Is the CCSD density matrix that of any state? LiSiH₃ with Si–H1 at 3 Å, (4e, 7o)

The model geometry is C3v, with these bond lengths in Å: Li–Si 2.47; each Si–H 1.51. Angle: H1–Si–H2 102°. From there Si–H1 is set to 3 Å, the pieces moving rigidly. H is the Coulomb Hamiltonian of 4 electrons in the 7 natural orbitals of a ¹A′ CASSCF/def2-SVP solution, with 8 inner orbitals (6 a′, 2 a″) kept full. This finite model is defined by its integrals in double precision, and its lower bounds say nothing about the continuum.

Orbitals (Cs labels; main atomic weights; outer means beyond the valence shells):
1 (a′): σ(Li–Si); Si 3p 41%, Si 3s 39%
2 (a′): σ(Si–H1); H1 1s 56%, Si 3p 40%
3 (a′): σ*(Si–H1); Si 3p 50%, H1 1s 43%
4 (a″): σ*(Si–H2, Si–H3); Si 3p 44%, H2/H3 1s 24%, non-valence 26%
5 (a′): σ*(Li–Si); Li 2s 40%, Li 2p 17%, non-valence 30%
6 (a′): partly outer
7 (a′): outer

The determinant Φ with occupations |2200000⟩ lies at −297.8454 hartree. E is H's lowest singlet eigenvalue, in millihartree (mEh) from there, and −E will be called the correlation energy. Which positivity conditions do the CCSD moments break, and does that take the CCSD energy below E?

Energy bounds are rounded outwards (lower ones down, upper ones up), and the Hartree–Fock, MP2, CCSD and CCSD(T) energies towards E. The bounds' gaps, and the percentages that follow, come from the printed numbers.

⟨H⟩ is linear in the one- and two-electron density matrices (the moments), so its minimum under conditions that every state obeys is a lower bound, here certified in interval arithmetic. The minimizing moments are called the optimum. With annihilators a, occupations n = a†a and their total N, ⟨B†B⟩ ≥ 0 for any linear combination B of monomials aa (D), a†a† (Q) or a†a (G). For aaa (T1) or a†aa (T2), the three-electron terms cancel in ⟨B†B + BB†⟩ ≥ 0. The moments are spin-invariant, and obey the sum rules ⟨X(N − 4)⟩ = ⟨XS_z⟩ = 0 for X = 1 or a†a.

Full CI (126 ¹A′ functions) gives a state Ψ with the leading weights |2200000⟩ 0.792, |2020000⟩ 0.176, |1110010⟩ 0.0075, |0202000⟩ 0.0060, |0200200⟩ 0.0045, |0210001⟩ 0.0016. Ψ proves E ≤ −95.887 and is numerically exact, so a lower bound's gap to that is its own slack. MP2, CCSD (iterated from the CISD amplitudes) and CCSD(T) are floating-point values for the same H, on the restricted Hartree–Fock solution that Φ relaxes to. Its HOMO–LUMO gap is 0.30 hartree. In mEh from Φ, it lies at −4.228, MP2 at −53.363, CCSD at −94.030 and CCSD(T) at −95.816.

The CCSD moments are symmetrized matrix elements between its left (Λ) and right states. They obey the sum rules and give its energy, but since the two states differ, squares need not be positive. Like the optima, they are uncertified. In this selection, n with no arrow counts both spins, and S is an orbital's spin.
rounded mean of | Ψ | CCSD | DQG+T1+T2 | DQG
n₁ | 1.949 | 1.952 | 1.949 | 1.948
n₂ | 1.628 | 1.643 | 1.628 | 1.622
n₃ | 0.373 | 0.359 | 0.373 | 0.372
n₄ | 0.015 | 0.015 | 0.015 | 0.018
n₅ | 0.015 | 0.013 | 0.015 | 0.017
n₆ | 0.013 | 0.013 | 0.014 | 0.015
n₇ | 0.007 | 0.006 | 0.007 | 0.008
a†₃↑a†₃↓a₂↓a₂↑ | −0.380 | −0.375 | −0.379 | −0.380
a†₄↑a†₄↓a₁↓a₁↑ | −0.084 | −0.084 | −0.084 | −0.092
a†₅↑a†₅↓a₁↓a₁↑ | −0.074 | −0.074 | −0.074 | −0.077
S₁·S₂ | −0.005 | −0.005 | −0.005 | −0.002
S₃·S₆ | −0.005 | −0.005 | −0.005 | −0.006

An eigenvalue is the least value of a condition's mean square over B with coefficients of norm 1. For the CCSD moments:
condition | eigenvalue | its operator B
D | −0.00057 | 0.55 a₄↓a₄↑ + 0.50 a₅↓a₅↑ + 0.41 a₆↓a₆↑ − 0.28 a₃↓a₃↑ + 0.22 a₇↓a₇↑ + …
Q | above −10⁻⁵ | –
G | −0.00029 | 0.60 a†₁↑a₅↑ + 0.60 a†₁↓a₅↓ − 0.28 a†₂↑a₃↑ − 0.28 a†₂↓a₃↓ − 0.11 a†₃↑a₂↑ + …
T1 | −0.00021 | 0.54 a₇↑a₂↓a₁↑ − 0.38 a₇↑a₂↑a₁↓ + 0.31 a₇↑a₁↓a₁↑ + 0.30 a₆↑a₂↓a₂↑ − 0.25 a₅↑a₂↑a₁↓ + …
T2 | −0.0010 | 0.48 n₃↓a₂↑ + 0.47 n₃↑a₂↑ − 0.43 a†₂↓a₃↓a₃↑ + 0.18 a†₅↑a₇↑a₁↑ − 0.17 n₂↓a₂↑ + …

CCSD violates D, for example on orbitals 1 [σ(Li–Si)], 3 [σ*(Si–H1)], 5 [σ*(Li–Si)] and 6 [partly outer]. Take B₁ = a₁↓a₁↑, B₂ = a₅↓a₅↑ and B₃ = a₆↓a₃↑.
rounded mean of | Ψ | CCSD
B₁†B₁ = n₁↑n₁↓ | 0.968577 | 0.970479
B₂†B₂ = n₅↑n₅↓ | 0.005934 | 0.005892
B₃†B₃ = n₃↑n₆↓ | 0.004218 | 0.003700
B₁†B₂ = a†₁↑a†₁↓a₅↓a₅↑ | −0.073573 | −0.073624
B₁†B₃ = a†₁↑a†₁↓a₆↓a₃↑ | −0.014701 | −0.014479
B₂†B₃ = a†₅↑a†₅↓a₆↓a₃↑ | 0.002114 | 0.002193
For B = B₁ + 14B₂ − 4B₃, the last column gives ⟨B†B⟩ = 0.970479 + 196×0.005892 + 16×0.003700 − 28×0.073624 + 8×0.014479 − 112×0.002193 = −0.006745, against 0.019925 in Ψ.

CCSD violates G, for example on orbitals 1 [σ(Li–Si)], 2 [σ(Si–H1)] and 4 [σ*(Si–H2, Si–H3)]. Take B₁ = a†₁↑a₄↑ and B₂ = a†₂↑a₄↑.
rounded mean of | Ψ | CCSD
B₁†B₁ = (1−n₁↑)n₄↑ = n₄↑ − n₁↑n₄↑ | 0.007333 | 0.007360
B₂†B₂ = (1−n₂↑)n₄↑ = n₄↑ − n₂↑n₄↑ | 0.001353 | 0.000017
B₁†B₂ = −n₄↑a†₂↑a₁↑ | −0.000350 | −0.000464
In the last column the cross term's size exceeds the Cauchy–Schwarz limit √(0.007360×0.000017) = 0.000354. For B = B₁ + 12B₂, ⟨B†B⟩ = 0.007360 + 144×0.000017 − 24×0.000464 = −0.001328, against 0.193765 in Ψ.

CCSD violates T1, for example on orbitals 1 [σ(Li–Si)], 2 [σ(Si–H1)], 3 [σ*(Si–H1)], 5 [σ*(Li–Si)], 6 [partly outer] and 7 [outer]. Take B₁ = a₇↑a₆↑a₃↑, B₂ = a₇↑a₅↑a₃↑ and B₃ = a₇↑a₂↑a₁↑ (braces are anticommutators).
rounded mean of | Ψ | CCSD
{B₁†, B₁} = n₃↑n₆↑n₇↑ + (1−n₃↑)(1−n₆↑)(1−n₇↑) = 1 − n₃↑ − n₆↑ − n₇↑ + n₃↑n₆↑ + n₃↑n₇↑ + n₆↑n₇↑ | 0.804944 | 0.811925
{B₂†, B₂} = n₃↑n₅↑n₇↑ + (1−n₃↑)(1−n₅↑)(1−n₇↑) | 0.805041 | 0.811445
{B₃†, B₃} = n₁↑n₂↑n₇↑ + (1−n₁↑)(1−n₂↑)(1−n₇↑) | 0.003816 | 0.000617
{B₁†, B₂} = [n₃↑n₇↑ − (1−n₃↑)(1−n₇↑)]a†₆↑a₅↑ = −(1 − n₃↑ − n₇↑)a†₆↑a₅↑ | 0.000443 | 0.000207
{B₁†, B₃} = [n₇↑ + (1−n₇↑)]a†₃↑a†₆↑a₂↑a₁↑ = a†₃↑a†₆↑a₂↑a₁↑ | 0.019065 | 0.018895
{B₂†, B₃} = [n₇↑ + (1−n₇↑)]a†₃↑a†₅↑a₂↑a₁↑ = a†₃↑a†₅↑a₂↑a₁↑ | 0.013187 | 0.012634
For B = 3B₁ + 2B₂ − 117B₃, the last column gives ⟨B†B + BB†⟩ = 9×0.811925 + 4×0.811445 + 13689×0.000617 + 12×0.000207 − 702×0.018895 − 468×0.012634 = −0.175300, against 43.152054 in Ψ.

The lower bounds L are:
conditions | L | gap over −E | seconds
DQ | −136.398 | 42% | 0.08
DQG | −98.443 | 2.7% | 0.1
DQG+T1 | −97.648 | 1.8% | 0.3
DQG+T1+T2 | −95.931 | 0.046% | 1.8
Each comes with an identity ⟨H⟩ − L = a sum of squares, which holds for any moments that obey the sum rules. Split by condition, the certificates found give, in mEh:
certificate | moments | D | Q | G | T1 | T2 | rounding | ⟨H⟩ − L
DQ | Ψ | 30.667 | 9.842 | – | – | – | 0.002 | 40.511
DQ | CCSD | 32.319 | 10.048 | – | – | – | 0.001 | 42.368
DQG | Ψ | 0.585 | 0.185 | 1.785 | – | – | 0.001 | 2.556
DQG | CCSD | 0.996 | 0.218 | 3.198 | – | – | 0.001 | 4.413
DQG+T1 | Ψ | 0.470 | 0.000 | 0.714 | 0.575 | – | 0.002 | 1.761
DQG+T1 | CCSD | 0.825 | 0.000 | 2.116 | 0.676 | – | 0.001 | 3.618
DQG+T1+T2 | Ψ | 0.001 | 0.000 | 0.000 | 0.004 | 0.038 | 0.001 | 0.044
DQG+T1+T2 | CCSD | 0.040 | 0.000 | 0.000 | 0.075 | 1.786 | 0.000 | 1.901

CCSD is at least 1.857 mEh above E (about 1.9% of −E), although no state has its moments. CCSD(T) is at least 0.071 mEh above E (about 0.074% of −E). MP2 is at least 42.524 mEh above E (about 44% of −E).